Two atoms in a one-dimensional trap with a point barrier

Atoms A and B of masses 6 and 1 move on a continuous line, each in a harmonic trap with ħ = ω = 1, at whose centre sits a fixed point barrier C. Pairs repel by gδ(x − x′), with g(AB) = 5, g(AC) = 3 and g(BC) = 5. E is the lowest level of even parity.

Bounds are rounded outwards (lower ones down, upper ones up). Gaps come from the printed numbers.

In mass-scaled coordinates this is a plane oscillator, where a pair of reduced mass μ makes a δ line of strength γ = g√μ: 5√(6/7) = 4.6291 for AB, 3√6 = 7.3485 for AC and 5√1 = 5.0000 for BC. Each ordering fills a wedge of angle φ, with cos²φ = (6/7) × 6/6² = 1/7 (67.792°) for BAC, cos²φ = (6/7) × 1/1² = 6/7 (22.208°) for ABC and φ = 90° for ACB. Free levels are 1, 3, 3, 3, 5, 5, 5, 5, …, and hard cores on all three pairs give 1 + 180°/90.000° in ACB, so 1 ≤ E ≤ 3.

In the free state with (0, 0) quanta along and across AB, √π V = 4.6291 + 7.3485 + 5.0000 ≈ 16.978, so first order estimates 1 + 16.978/√π = 10.579, beyond even the hard-core value.

Weinstein weakens each line by letting it act on only n Hermite modes. With G their free resolvent, each negative eigenvalue of 1/γ + G(ε) is a level lifted above ε. Take ε = 2.36 and the mode exp(−x²/2), which leaves 1.86 for the motion across. On one line G = Γ(−0.68)/2Γ(−0.18) = 0.3239. Between lines √π G = Σⱼ C(2j, j) 4⁻ʲ cos²ʲφ/(2j + 1 − ε):
AB and AC: −1/1.36 + (1/14)/0.64 + (3/392)/2.64 + (5/5488)/4.64 + 0.000114/6.64 + …, so the whole series gives G = −0.3501
AB and BC: −1/1.36 + (3/7)/0.64 + (27/98)/2.64 + (135/686)/4.64 + (405/2744)/6.64 + …, so G = 0.0822
AC and BC: −1/1.36, so G = −0.4148.
On AB, AC and BC, 1/γ + G = [[0.2160 + 0.3239, −0.3501, 0.0822], [−0.3501, 0.1361 + 0.3239, −0.4148], [0.0822, −0.4148, 0.2000 + 0.3239]], with eigenvalues −0.013, 0.452 and 1.08. Of one free level under 2.36, none can stay, so E ≥ 2.36. At 2.41, [[0.594, −0.330, 0.131], [−0.330, 0.514, −0.400], [0.131, −0.400, 0.578]] lifts zero of one, too few.

Rayleigh–Ritz with polynomials in each wedge's polar coordinates gives upper bounds. Gaps are relative to the shift from 1, about 1.81.
n | trial functions | lower | upper | gap | time
1 | hard cores | 2.36 | 3.00 | 35% | 0.20 s
2 | 19 | 2.782 | 2.823 | 2.3% | 0.27 s
4 | 61 | 2.8103 | 2.8151 | 0.27% | 0.35 s
8 | 127 | 2.8139 | 2.8150 | 0.061% | 0.59 s
16 | 271 | 2.81471 | 2.81499 | 0.015% | 1.5 s
32 | 433 | 2.814907 | 2.814985 | 0.0043% | 4.7 s
So 2.814907 ≤ E ≤ 2.814985. Eight modes give 2.650 without AB (whose trial ⟨V⟩ is 0.016), 2.013 without AC (whose trial ⟨V⟩ is 0.092) and 2.430 without BC (whose trial ⟨V⟩ is 0.082).

The same methods enclose the other low levels of this symmetry.
level | free | bounds (lower at n = 8) | all cores hard
second | 3 | [3.41980, 3.41995] | 1 + 180°/67.792° ≈ 3.655 in BAC
third | 3 | [4.7539, 4.7555] | 3 + 180°/90.000° ≈ 5.000 in ACB
fourth | 3 | [4.7677, 4.7700] | 1 + 360°/90.000° ≈ 5.000 in ACB
fifth | 5 | [5.38274, 5.38323] | 3 + 180°/67.792° ≈ 5.655 in BAC
sixth | 5 | [5.933960, 5.933961] | 1 + 360°/67.792° ≈ 6.310 in BAC

Scaling all couplings:
g(AB), g(AC), g(BC) | lower at n = 16 | upper
0.5, 0.3, 0.5 | 1.72379 | 1.72391
2.5, 1.5, 2.5 | 2.61888 | 2.61926
10, 6, 10 | 2.90790 | 2.90811
50, 30, 50 | 2.98110 | 2.98126